Temple and Schur bounds for Ni₅ as a triangular bipyramid

All 5 sites are Ni²⁺ (s = 1). H = Σ J Sᵢ·Sⱼ over 9 bonds (model values, cm⁻¹):
J = 24 on 2–4
J = 20 on 1–4, 1–5, 3–4, 3–5
J = 18 on 2–5
J = −9 on 1–2
J = −8 on 1–3, 2–3
Bound E(S), the lowest energy of total spin S, and find the ground state's spin.

Bounds are rounded outwards (lower ones down, upper ones up), and the squared elements w and the terms of Schur's sum are rounded up. Errors and differences come from the printed numbers.

With S(…) summing spins, H is H₀ = −9 S₁·S₂ − 8 S(1,2)·S₃ + 20 S(1,2,3)·S(4,5) plus V = 4 S₂·S₄ − 2 S₂·S₅. If S(1,2), S(1,2,3) and S(4,5) have spins a, b and c, H₀ has Kambe's levels ε = −0.5 a(a+1) − 14 b(b+1) − 10 c(c+1) + 10 S(S+1) + 26. Piece by piece,
  4 S₂·S₄ ≥ −4×1×(1 + 1) = −8
  −2 S₂·S₅ ≥ −2×1×1 = −2
So V ≥ −8 − 2 = −10.

By Weyl, a sector's nth level is at least its nth ε − 10; ρ is this bound for n = 2. Its first Kambe state has ⟨H⟩ = η ≥ E, where each bond of V adds J × projection factors × the dot product of the groups it joins. V's squared elements w to other states follow from 6j symbols, and only nonzero ones are listed. Temple gives E ≥ η − Σw/(ρ − η) if η < ρ. The Schur complement gives E ≥ L if L < ρ and Σ w/(ε − 10 − L) ≤ η − L.

S = 1, 15 multiplets: (a, b, c) = (2, 3, 2) at ε = −185, (2, 2, 2) at −101, (1, 2, 2) at −99, (2, 2, 1) at −61, …
  η = −185 + 4×(1/3)×(1/2)×(−8) − 2×(1/3)×(1/2)×(−8) = −563/3, between −187.66667 and −187.66666, and ρ = −111.
  To (2, 2, 2) at −101: w = (4 − 2)²×7/180 < 0.15556
  To (1, 2, 2) at −99: w = (4 − 2)²×7/60 < 0.46667
  To (2, 2, 1) at −61: w = (4 + 2)²×7/60 = 4.2
  To (1, 2, 1) at −59: w = (4 + 2)²×7/20 = 12.6
  Temple: E ≥ −187.66667 − 17.42223/76.66666 ≥ −187.894.
  Schur: L = −187.817 works, as 0.15556/76.817 + 0.46667/78.817 + 4.2/116.817 + 12.6/118.817 ≤ 0.00203 + 0.00593 + 0.03596 + 0.10605 = 0.14997 ≤ 0.15033.

S = 2, 15 multiplets: (a, b, c) = (2, 3, 2) at ε = −145, (2, 3, 1) at −105, (2, 2, 2) at −61, (1, 2, 2) at −59, …
  η = −145 + 4×(1/3)×(1/2)×(−6) − 2×(1/3)×(1/2)×(−6) = −147, and ρ = −115.
  To (2, 3, 1) at −105: w = (4 + 2)²×2/9 = 8
  To (2, 2, 2) at −61: w = (4 − 2)²×1/10 = 0.4
  To (1, 2, 2) at −59: w = (4 − 2)²×3/10 = 1.2
  To (2, 2, 1) at −21: w = (4 + 2)²×7/90 = 2.8
  To (1, 2, 1) at −19: w = (4 + 2)²×7/30 = 8.4
  Temple: E ≥ −147 − 20.8/32 ≥ −147.650.
  Schur: L = −147.363 works, as 8/32.363 + 0.4/76.363 + 1.2/78.363 + 2.8/116.363 + 8.4/118.363 ≤ 0.2472 + 0.0053 + 0.0154 + 0.0241 + 0.071 = 0.363 ≤ 0.363.

Diagonalization certifies −187.804953 ≤ E(1) ≤ −187.804952. Errors from that upper end, relative to η − E ≈ −187.66666 + 187.804952 = 0.138292, with Schur and Ritz keeping the lowest Kambe states exactly:
  Weyl: ≥ −195 (5203%)
  Temple: ≥ −187.894 (64%)
  1 state: ≥ −187.817 (8.7%), ≤ −187.66666 (100%)
  2 states: ≥ −187.817 (8.7%), ≤ −187.668 (99.0%)
  3 states: ≥ −187.816 (8.0%), ≤ −187.673 (95.4%)
  5 states: ≥ −187.804962 (<0.01%), ≤ −187.80474 (0.15%)
Second-order perturbation theory, −187.66666 − 0.15556/84 − 0.46667/86 − 4.2/124 − 12.6/126 ≈ −187.8078, is too low by 2.1% of η − E.

For other spins Weyl gives E(0) ≥ −131 from (2, 2, 2), E(3) ≥ −95 from (2, 3, 2), E(4) ≥ −15 from (2, 3, 2), and no less for the rest. So S = 1 is lowest, by between −147.363 + 187.804952 = 40.441952 and −147 + 187.804953 = 40.804953 cm⁻¹.